Three strictly correlated electrons in a row of two model atoms

On a continuous line, the density ρ is a sum of normalized peaks, with weights 0.9 for exp(−3|x|) and 2.1 for exp(−3|x − 5|). Pairs at distance d repel with w = 1/d. V is the least mean repulsion of any plan, a joint distribution of the three positions with density ρ.

Bounds on the repulsion are rounded outwards (lower ones down, upper ones up), but the terms of a sum to the nearest. Gaps come from the printed numbers.

Let N(x) be the mean number to the left of x. For falling, convex w, Seidl's plan is optimal (Colombo, De Pascale and Di Marino): draw t uniformly from (0, 1), and put the electrons where N(x) = t, t + 1 and t + 2. It keeps the count in every interval as steady as whole numbers allow. Here the electrons' territories meet at x = 4.22 and 5.02.

To bound its energy, cut t into K equal slices. Since w is convex, a pair's mean repulsion in a slice is at least w at its mean distance (Jensen), and at most the chord of w there, drawn across all distances that the positions' ranges allow (w at the least, if they are unbounded). For K = 5, with the chords from unrounded positions:
t | ranges of the positions | mean positions | repulsion ≥ | ≤
0 to 0.2 | −∞ to −0.27, 4.22 to 4.58, 5.02 to 5.09 | −0.60, 4.43, 5.05 | 0.199 + 0.177 + 1.613 ≥ 1.98 | 2.23
0.2 to 0.4 | −0.27 to −0.04, 4.58 to 4.75, 5.09 to 5.19 | −0.142, 4.675, 5.136 | 0.208 + 0.189 + 2.169 ≥ 2.56 | 2.76
0.4 to 0.6 | −0.04 to 0.14, 4.75 to 4.86, 5.19 to 5.32 | 0.042, 4.812, 5.250 | 0.210 + 0.192 + 2.283 ≥ 2.68 | 2.88
0.6 to 0.8 | 0.14 to 0.50, 4.86 to 4.95, 5.32 to 5.55 | 0.2854, 4.9085, 5.4240 | 0.216 + 0.195 + 1.940 ≥ 2.35 | 2.54
0.8 to 1 | 0.50 to 4.22, 4.95 to 5.02, 5.55 to ∞ | 2.359, 4.983, 5.886 | 0.381 + 0.284 + 1.107 ≥ 1.77 | 3.41

Averaging over the slices, with the last upper bound standing for V in gap/V:
K | V ≥ | V ≤ | gap/V | time
1 | 2.13 | no bound | – | <0.01 s
2 | 2.16 | 4.87 | 115% | 0.01 s
5 | 2.268 | 2.764 | 21% | 0.02 s
20 | 2.348 | 2.391 | 1.8% | 0.07 s
100 | 2.3538 | 2.3571 | 0.14% | 0.3 s
500 | 2.35426 | 2.35458 | 0.014% | 1 s

The dual certificate is the Kantorovich potential u, whose slope at x is the leftward force from the other electrons when one is at x. With u(−∞) = 0, uncertified and from unrounded positions:
x | ρ | N(x) | the others | u′ | u
−1 | 0.067 | 0.022 | 4.3, 5.0 | 0.06 | 0.36
−0.5 | 0.30 | 0.100 | 4.4, 5.1 | 0.07 | 0.39
0 | 1.3 | 0.450 | 4.8, 5.2 | 0.08 | 0.43
0.5 | 0.30 | 0.800 | 4.9, 5.6 | 0.09 | 0.47
1 | 0.067 | 0.878 | 5.0, 5.7 | 0.11 | 0.52
1.5 | 0.015 | 0.895 | 5.0, 5.8 | 0.14 | 0.58
2 | 0.0037 | 0.899 | 5.0, 5.8 | 0.18 | 0.66
2.5 | 0.0025 | 0.900 | 5.0, 5.8 | 0.25 | 0.77
3 | 0.0080 | 0.903 | 5.0, 5.8 | 0.38 | 0.93
3.5 | 0.035 | 0.912 | 5.0, 5.8 | 0.64 | 1.17
4 | 0.16 | 0.952 | 5.0, 6.0 | 1.24 | 1.62
4.5 | 0.70 | 1.134 | −0.4, 5.1 | 3.10 | 2.56
5 | 3.1 | 1.950 | 4.0, 6.0 | −3×10⁻⁵ | 4.62
5.5 | 0.70 | 2.766 | 0.4, 4.9 | −3.18 | 2.52
6 | 0.16 | 2.948 | 4.0, 5.0 | −1.24 | 1.56
6.5 | 0.035 | 2.988 | 4.2, 5.0 | −0.64 | 1.11

Moving the peaks, with their shapes fixed (K = 200):
centres | V ≥ | V ≤
0, 2.5 | 2.7343 | 2.7356
0, 3.75 | 2.4778 | 2.4790
0, 7.5 | 2.2323 | 2.2337
0, 10 | 2.1719 | 2.1734